Ground-state phase diagram of the Ising model on the simple cubic lattice

The infinite simple cubic lattice consists of the integer points (x, y, z), with metric R² = x² + y² + z². Each site has a spin σ = ±1, and H = Σ J σᵢσⱼ − Σ h σᵢ, counting each pair once, with couplings labelled by symmetry class.

class | R² | example | pairs per site
1 | 1 | (0,0,0) to (1,0,0) | 3
3 | 3 | (0,0,0) to (1,1,1) | 4

Bound the ground-state energy per site, E₀, for all real J₁, J₃ and h.

With spatial averages M = ⟨σ⟩ and C = ⟨σᵢσⱼ⟩, the energy per site is E = −hM + 3J₁C₁ + 4J₃C₃. An inequality that holds in every state of a small cluster can be averaged over all the cluster's symmetry images. That makes it a linear constraint on these moments in any configuration, periodic or not. Below, a, b, c, … are the values on a cluster's sites, in order, and brackets give the classes of their pairs. A star marks the image under reversal of all spins.

On the pair a (0,0,0), b (1,1,1) [in class 3], L₁ = ⟨(1−a)(1−b)⟩ = 1 − 2M + C₃ ≥ 0.
On (0,0,0), (1,0,0) [in class 1], L₂ = ⟨(1−a)(1−b)⟩ = 1 − 2M + C₁ ≥ 0.
On the tetrahedron a (1,1,0), b (1,0,0), c (0,0,0), d (0,0,1) [ab, bc, cd in class 1; da in 3], one of a = b, b = c, c = d, d ≠ a must fail. Their failure rates obey 3(1 − C₁)/2 + (1 + C₃)/2 ≥ 1, or L₃ = 2 − 3C₁ + C₃ ≥ 0.
On a (0,0,0), b (1,0,0), c (0,1,0), d (0,0,1), e (1,1,1) [ab, ac, ad in 1; bc, bd, be, cd, ce, de in a further class 2, with R² = 2; ae in 3], ⟨(2a+b+c+d−e−1)²⟩ = 9 − 8M + 12C₁ − 4C₃ ≥ 1, as the sum is odd, so L₄ = 2 − 2M + 3C₁ − C₃ ≥ 0.

These and their starred images, with the obvious 1 − C₃ ≥ 0, enclose a polytope with 7 vertices, listed here up to reversal. As E is linear, its least value at a vertex bounds E₀ from below.

vertex | k with Lₖ = 0 | M | C₁ | C₃ | E
I | 1, 2, 3 | 1 | 1 | 1 | 3J₁ + 4J₃ − h
II | 1, 1*, 3 | 0 | 1/3 | −1 | J₁ − 4J₃
III | 4, 4* | 0 | −1/3 | 1 | 4J₃ − J₁
IV | 1, 1*, 2, 2*, 4, 4* | 0 | −1 | −1 | −3J₁ − 4J₃
V | 2, 4 | 1/2 | 0 | 1 | (8J₃ − h)/2

Periodic structures realize these:
I: σ = +1 everywhere.
II: σ = −1 only where z ≡ 0 mod 2 (2-site cell).
III: σ = −1 only where y + z ≡ 0 mod 2 (2-site cell).
IV: σ = −1 only where x + y + z ≡ 0 mod 2 (2-site cell, rock-salt order).
V: σ = −1 only at (0,0,0), with periods (1,1,1), (1,−1,1), (−1,1,1) (4-site cell).

As all 7 are realized, the bound is always exact. A realized vertex is a ground state wherever no adjacent vertex (in brackets) is lower:
I: h ≥ 0 (I*), h ≥ 2J₁ + 8J₃ (II), h ≥ 6J₁ + 8J₃ (IV), h ≥ 6J₁ (V).
II: 2J₁ + 8J₃ ≥ h (I), 2J₁ + 8J₃ + h ≥ 0 (I*), J₁ ≤ 0 (IV).
III: J₁ + 4J₃ ≤ 0 (IV), 2J₁ ≥ h (V), 2J₁ + h ≥ 0 (V*).
IV: 6J₁ + 8J₃ ≥ h (I), 6J₁ + 8J₃ + h ≥ 0 (I*), J₁ ≥ 0 (II), J₁ + 4J₃ ≥ 0 (III), 6J₁ + 16J₃ ≥ h (V), 6J₁ + 16J₃ + h ≥ 0 (V*).
V: 6J₁ ≥ h (I), h ≥ 2J₁ (III), h ≥ 6J₁ + 16J₃ (IV).

The last table starts from the box in which each moment has its own range, and admits the Lₖ by cluster size. It counts the region's vertices and those that a structure realizes. The searches whose results were kept took under 0.01 s, with candidate clusters and inequalities already listed.

inequalities | vertices | realized | relative volume
none | 8 | 2 | 4.00
up to 2 sites | 5 | 3 | 1.33
up to 4 sites | 5 | 4 | 1.11
up to 5 sites | 7 | 7 | 1.00